Two fermions and an impurity in a one-dimensional trap

Two identical fermions A of mass 1 and an atom B of mass 6 move on a continuous line, each in a harmonic trap with ħ = ω = 1. Pairs repel by gδ(x − x′), with g(AB) = 2. E is the second level of even parity of the internal motion, without the centre of mass's ½.

Bounds are rounded outwards (lower ones down, upper ones up). Gaps come from the printed numbers.

In mass-scaled coordinates this is a plane oscillator, where a pair of reduced mass μ makes a δ line of strength γ = g√μ: 2√(6/7) = 1.8516 for AB. Each ordering fills a wedge of angle φ, with cos²φ = (1/2) × (6/7)/1² = 3/7 (49.107°) for AAB and cos²φ = (6/7) × (6/7)/6² = 1/49 (81.787°) for ABA. Free levels are 3, 5, 5, 7, 7, 7, 9, 9, …, and hard cores on all three pairs give 1 + 360°/81.787° in ABA, so 5 ≤ E ≤ 5.402.

In the free states with (3, 1) and (1, 3) quanta along and across AA, √π V = 2 × 1.8516 × [[108/343, 108/343], [108/343, 138/343]] ≈ [[1.166, 1.166], [1.166, 1.490]], with eigenvalues 0.151 and 2.505, so first order estimates 5 + 0.151/√π = 5.085.

Weinstein weakens each line by letting it act on only n Hermite modes. With G their free resolvent, each negative eigenvalue of 1/γ + G(ε) is a level lifted above ε. One mode for each line lifts this level by less than 0.01.

Rayleigh–Ritz with polynomials in each wedge's polar coordinates gives upper bounds. Gaps are relative to the shift from 5, about 0.0834.
n | trial functions | lower | upper | gap | time
1 | hard cores | 5.00 | 5.41 | 492% | 40 ms
2 | hard cores | 5.05 | 5.41 | 432% | 40 ms
4 | 36 | 5.083396 | 5.083454 | 0.070% | 50 ms
8 | 78 | 5.08340644 | 5.08340668 | 0.00029% | 60 ms
So 5.08340644 ≤ E ≤ 5.08340668.

The same methods enclose the other low levels of this symmetry.
level | free | bounds (lower at n = 8) | all cores hard
lowest | 3 | [3.929854, 3.929858] | 1 + 180°/49.107° ≈ 4.665 in AAB
third | 5 | [5.865004, 5.865022] | 3 + 180°/49.107° ≈ 6.665 in AAB
fourth | 7 | [7.072955, 7.072957] | 3 + 360°/81.787° ≈ 7.402 in ABA
fifth | 7 | [7.601256, 7.601258] | 1 + 360°/49.107° ≈ 8.331 in AAB
sixth | 7 | [7.818769, 7.818825] | 5 + 180°/49.107° ≈ 8.665 in AAB

Scaling all couplings:
g(AB) | lower at n = 16 | upper
0.2 | 5.0085264 | 5.0085265
1 | 5.0426229 | 5.0426230
4 | 5.1517457 | 5.1517459
20 | 5.3229570 | 5.3229571